Temple and Lehmann bounds for a donor with a Gaussian central cell in the d wave

In the continuum in three dimensions, H = −½∇² + V(r) in atomic units, with V(r) = −1/r − 2e^(−r²). Bound the lowest level E with ℓ = 2, using N-term polynomials in r times r³ e^(−0.35r) or in r² times r³ e^(−0.015r²) as reduced radial functions. Errors are relative to the binding energy.

Bounds are rounded outwards (lower ones down, upper ones up), and Temple's parameter ρ is rounded down. Errors and the gap come from the printed numbers.

Temple's bound, E ≥ ⟨H⟩ − σ²/(ρ − ⟨H⟩) with σ² = ⟨H²⟩ − ⟨H⟩², follows from (H − E)(H − ρ) ≥ 0. It needs a ρ above ⟨H⟩ and no higher than the rest of this sector's spectrum. Interval arithmetic shows V + 3/r² ≥ −0.02832 + 0.00426888/sinh²(0.077r) − 0.0915627328 sech²(0.077r). That Pöschl–Teller potential, a constant plus ½[α²s(s − 1)/sinh²(αr) − α²b(b + 1) sech²(αr)] with α = 0.077, s = 1.8 and b = 5.08, adds ½[−α²(b − s − 2n)²] to that constant for n nodes. It therefore has its second level at −0.02832 + ½[−(0.077·1.28)²] ≈ −0.03318, so take ρ = −0.034. For reference, node counting gives −0.05565542 < E < −0.05565541. The tables give the N-term Ritz upper bound, that state's variance and Temple bound, and Lehmann's lower bound. Brackets give errors from the middle of the node count's interval.

For u = r³ e^(−0.35r), Hu/u = 0.05/r − 0.06125 − 2e^(−r²). ⟨1/r⟩ = 7/60 ≈ 0.116667 and ⟨e^(−r²)⟩ ≈ 0.0000568578, so ⟨H⟩ ≈ −0.0555304. The square is 0.0025/r² − 0.006125/r + 0.0037515625 − 0.2e^(−r²)/r + 0.245e^(−r²) + 4e^(−2r²), so ⟨H²⟩ ≈ 0.000040833 − 0.000714583 + 0.003751563 − 0.000007564 + 0.000013930 + 0.000028298 ≈ 0.003112477 and σ² ≈ 0.00002885. Temple subtracts 0.00002885/0.02153 ≈ 0.001340.
With u normalized and ru added, the matrices of 1, H and H² are S ≈ [[1, 10], [10, 114.286]], H ≈ [[−0.0555304, −0.562687], [−0.562687, −6.00033]] and G ≈ [[0.00311248, 0.0315064], [0.0315064, 0.333867]]. From the unrounded entries, Ritz's equation is λ² + 0.07650439λ + 0.001160879 ≈ 0. Lehmann's bound, the best Temple bound in the span, is the root below ρ of det(G − ρH − λ(H − ρS)), here λ² + 0.03114181λ − 0.001442602 ≈ 0.
N | Ritz | its σ² | its Temple bound | Lehmann
1 | −0.05553 (0.23%) | 0.0000289 | −0.0569 (2.2%) | −0.0569 (2.2%)
2 | −0.055640 (0.028%) | 0.00002143 | −0.05664 (1.8%) | −0.05663 (1.8%)
3 | −0.055643 (0.022%) | 0.0000208 | −0.05661 (1.7%) | −0.05641 (1.4%)
4 | −0.055644 (0.021%) | 0.0000200 | −0.05657 (1.6%) | −0.05641 (1.4%)
6 | −0.0556474 (0.014%) | 0.0000169 | −0.05643 (1.4%) | −0.05623 (1.0%)
8 | −0.0556501 (0.0095%) | 0.0000122 | −0.05622 (1.0%) | −0.05604 (0.69%)
At N = 8 (2.7 s), the Ritz state's innermost 1% of probability carries 98% of σ², and its outermost 1% carries under 1%. The node count's ρ = −0.0314 would take Lehmann's bound to −0.05577 (0.21%).

For u = r³ e^(−0.015r²), Hu/u = −1/r + 0.105 − 0.00045r² − 2e^(−r²). ⟨1/r⟩ = 8√3/(75√π) ≈ 0.104235, ⟨r²⟩ = 350/3 ≈ 116.667 and ⟨e^(−r²)⟩ = 27√309/112550881 ≈ 4.21691×10⁻⁶, so ⟨H⟩ ≈ −0.0517436. The square is 1/r² − 0.21/r + 0.011025 + 0.0009r − 0.0000945r² + 0.0000002025r⁴ + 4e^(−r²)/r − 0.42e^(−r²) + 0.0018r²e^(−r²) + 4e^(−2r²), so ⟨H²⟩ ≈ 0.012000000 − 0.021889393 + 0.011025000 + 0.009381168 − 0.011025000 + 0.003543750 + 0.000010302 − 0.000001771 + 0.000000026 + 0.000001569 ≈ 0.00304565 and σ² ≈ 0.00036825. Temple subtracts 0.00036825/0.017744 ≈ 0.02075.
Adding r²u gives S ≈ [[1, 116.667], [116.667, 17500]], H ≈ [[−0.0517436, −6.04855], [−6.04855, −762.719]] and G ≈ [[0.00304565, 0.34339], [0.34339, 42.9476]]. From the unrounded entries, Ritz's equation is λ² + 0.0660613λ + 0.000740812 ≈ 0. Lehmann's is λ² + 0.0411220λ − 0.00214652 ≈ 0.
N | Ritz | its σ² | its Temple bound | Lehmann
1 | −0.0517 (7.1%) | 0.000368 | −0.0725 (30%) | −0.0725 (30%)
2 | −0.0517 (7.1%) | 0.000366 | −0.0724 (30%) | −0.0713 (28%)
3 | −0.0544 (2.3%) | 0.000231 | −0.0658 (18%) | −0.0622 (12%)
4 | −0.05453 (2.0%) | 0.0002315 | −0.0659 (18%) | −0.0620 (11%)
6 | −0.05515 (0.91%) | 0.0001745 | −0.0635 (14%) | −0.0597 (7.3%)
8 | −0.05537 (0.51%) | 0.000141 | −0.0620 (11%) | −0.0587 (5.5%)
At N = 8 (0.1 s), the Ritz state's innermost 1% of probability carries 74% of σ², and its outermost 1% carries 2%.

With ρ = −0.034, the tables give at best −0.05604 ≤ E ≤ −0.0556501, a gap of 0.70%.